The valence population of B in AlB from density matrices under an energy cap

AlB has a bond of 2.49 Å, with z pointing from Al to B. Ĥ is the Coulomb Hamiltonian of 6 electrons (12 more are frozen) in 8 orbitals: 5σ² 6σ² 7σ² of Hartree–Fock (RHF) in cc-pVTZ, and the 5 virtual combinations closest to the STO-3G space. Its rounded integrals define a finite-basis problem, not the continuum one. Energies are in mEh, with totals counted from E(RHF) = −266.418 Eh. The Fock levels are 5σ −539 (71% on B), 6σ −375 (64% on Al), 7σ −231 (58% on B), 2π 171 (78% on B), 3π 264 (78% on Al) and 8σ 373 (63% on Al). Percentages are uncertified weights of orbitals on atoms and, below, of vectors in excitations i → a of the RHF determinant (only the largest are listed).

ψ is the lowest of 328 ¹A₁ states (in C₂v), and A is the valence population of B, the number of electrons in its atomic orbitals. Operators are projected on these states. Atomic orbitals are the valence STO-3G functions, projected on the active orbitals and Löwdin-orthogonalized. Enclose ⟨A⟩ in ψ by semidefinite programs over the 352 elements of the one- and two-electron density matrices, given the electron number N, the spin S and an upper bound U on the energy. Bounds are rounded outwards. Widths are taken from the printed bounds; other table entries, intermediate steps and diagnostics use unrounded values.

The one-electron matrix of A has the rounded eigenvalues 0 (×4), 1 (×4). Filling the unrounded ones from either end with 3 pairs gives A₋ = 0 ≤ A ≤ A₊ = 6. Shell by shell, RHF gives 2×0.7087 (5σ) + 2×0.3465 (6σ) + 2×0.5712 (7σ) ≈ 3.253. Every state has ⟨O†O⟩ ≥ 0 for O ~ aa (D), a†a† (Q) and a†a (G), and ⟨O†O + OO†⟩ ≥ 0 for aaa (T1) and a†aa (T2). For O ~ a†a that keep its spin and spatial symmetry, the eigenstate ψ also obeys 8 Brillouin equations ⟨[Ĥ, O]⟩ = 0 (B) and, being the lowest, stability, ⟨[O†, [Ĥ, O]]⟩ ≥ 0 (St). So ⟨A⟩ lies between the extremes of A over all density matrices that pass these tests and have ⟨Ĥ⟩ ≤ U; no gap is needed. With U = −57.50, from full CI, verified dual solutions give these intervals, whose widths are in units of 0.0210, the distance from RHF's 3.2526 to the uncertified true 3.2316:
conditions | largest block | seconds | energy ≥ | ⟨A⟩ | width
D and occupations ≤ 2 | 16 | 0.35 | −1204 | [1.60, 4.94] | 160
DQ | 16 | 0.34 | −769 | [2.13, 4.19] | 98
DQG | 24 | 0.98 | −64.9 | [3.08, 3.39] | 15
DQG + B | 24 | 0.93 | −64.9 | [3.182, 3.280] | 4.7
DQG + T1 + T2 | 160 | 31 | −57.71 | [3.206, 3.257] | 2.4
DQG + T1 + T2 + B | 160 | 32 | −57.71 | [3.226, 3.238] | 0.57

B removes 68% of the DQG width. It cannot raise the energy bound, since the relaxed set is closed under orbital rotations. T1 and T2 take the distance from that bound to U from 7.4 to 0.21, for which a square-root law predicts a width of 0.31×√(0.21/7.4) ≈ 0.052; it is 0.051. Keeping occupations between 0 and 2, DQG + B gives [3.09, 3.37] without D, [3.15, 3.35] without Q and [2.29, 3.99] without G.

On states of this N and S, with the squares O†O sorted by O's spin, the DQG certificates read, with rounded multipliers, A − 3.08 ⪰ 0.0104(U − Ĥ) + squares, whose mean in ψ includes 53% from singlet G, 25% from triplet G and 12% from singlet Q; and 3.39 − A ⪰ 0.00998(U − Ĥ) + squares, whose mean in ψ includes 50% from singlet G, 26% from triplet G and 10% from singlet Q. DQG's extreme one-electron density matrices (uncertified) differ most in:
element | of A | at the minimum | in ψ | at the maximum
7σ–8σ | 0.38 | −0.149 | −0.016 | 0.117
5σ–8σ | 0.291 | −0.064 | 0.002 | 0.064
6σ–8σ | 0.067 | −0.057 | −0.033 | −0.014
6σ–7σ | 0.317 | −0.028 | −0.008 | −0.007
The minimum has |⟨[Ĥ, O]⟩| = 140 for the rotation of 7σ into 8σ, and a violated doublet T2 condition, led by a†(5σ) a(7σ) a(6σ). The maximum has |⟨[Ĥ, O]⟩| = 140 for the rotation of 7σ into 8σ, and a violated doublet T2 condition, led by a†(5σ) a(7σ) a(6σ).

Looser caps give these intervals, beside the extremes over genuine states under the same cap:
cap U | all ¹A₁ states (uncertified) | DQG | DQG + B | DQG + B + St
none | – | [A₋, A₊] | [0.03, 5.94] | [1.62, 4.58]
0 (RHF) | [2.81, 3.63] | [2.77, 3.67] | [3.03, 3.42] | [3.03, 3.42]
−54.7 (CISD) | [3.14, 3.32] | [3.05, 3.41] | [3.17, 3.29] | [3.17, 3.29]
−57.50 (full CI) | [3.2270, 3.2363] | [3.08, 3.39] | [3.182, 3.280] | [3.182, 3.280]

Under the RHF and CISD caps, DQG + B gives a narrower interval than perfect knowledge of which density matrices belong to states would. With no cap, B and St leave 49% of DQG's interval, and B alone 98%. The RHF value, 3.2526, is first excluded by DQG + T1 + T2 + B, and that proves that correlation in this space lowers ⟨A⟩ by 0.014 to 0.027. The net charge on B, 3 − ⟨A⟩, lies in [−0.238, −0.226].